The saturation field of the spin-½ Heisenberg J₁–J₂–J₃ chain

Each site n ∈ ℤ has a spin Sₙ of length ½ (ħ = 1), and

H = H₀ − h Sᶻ_total, with H₀ = Σₙ [Sₙ·Sₙ₊₁ + Sₙ·Sₙ₊₂ + 2 Sₙ·Sₙ₊₃].

Bracket h_sat, the least h at which the polarized state is a ground state.

Upper bounds are rounded up.

The polarized state has ⟨H₀⟩ = 2 × 1/4 + 2 × 1/4 = 1 per site. A magnon (one spin lowered by a step) of momentum k costs h + T(k), with T(k) = −4 + cos k + cos 2k + 2 cos 3k.

With u = cos k, h + T = h + 8u³ + 2u² − 5u − 5. This is h at k = 0 and h − 6 at k = π. Over all k, the largest root in h occurs at k ≈ 0.376π. Below it a magnon lowers the energy, so h_sat ≥ h₁ ≈ 6.172229.

For each spin let ν = ½ − Sᶻ and β = S⁺. Then, summing the quadratic form over sites, H = const + β†(h + T)β + V, with

V = Σₙ [νₙνₙ₊₁ + νₙνₙ₊₂ + 2 νₙνₙ₊₃].

Every part is nonnegative at h₁, so h_sat = h₁ exactly.

For comparison, H is the sum of the translates of

K = (1/3) (S₁·S₂ + S₂·S₃ + S₃·S₄) + (1/2) (S₁·S₃ + S₂·S₄) + 2 S₁·S₄ − h[(1/4) (Sᶻ₁ + Sᶻ₂ + Sᶻ₃ + Sᶻ₄)],

whose polarized state lies below all its states with 1, 2, 3 and 4 magnons beyond h ≈ 9.6833, 5.528, 3.228 and 0.000, so h_sat ≤ 9.684. Adding to K the best terms that cancel between translates gives 6.17223.

With coupling g on Sₙ·Sₙ₊₃, the cluster S₁…S₆ confirms each h₁ as h_sat to 0.00001:

g | h₁ | reached at
−2 | (44 + 43√43)/108 ≈ 3.0182 | k ≈ 0.653π
0.5 | (172 + 7√7)/54 ≈ 3.5282 | k ≈ 0.466π
1 | (98 + 7√7)/27 ≈ 4.3156 | k ≈ 0.412π
3 | 8.1182 | k ≈ 0.362π
4 | 10.0899 | k ≈ 0.355π
6 | 14.0608 | k ≈ 0.348π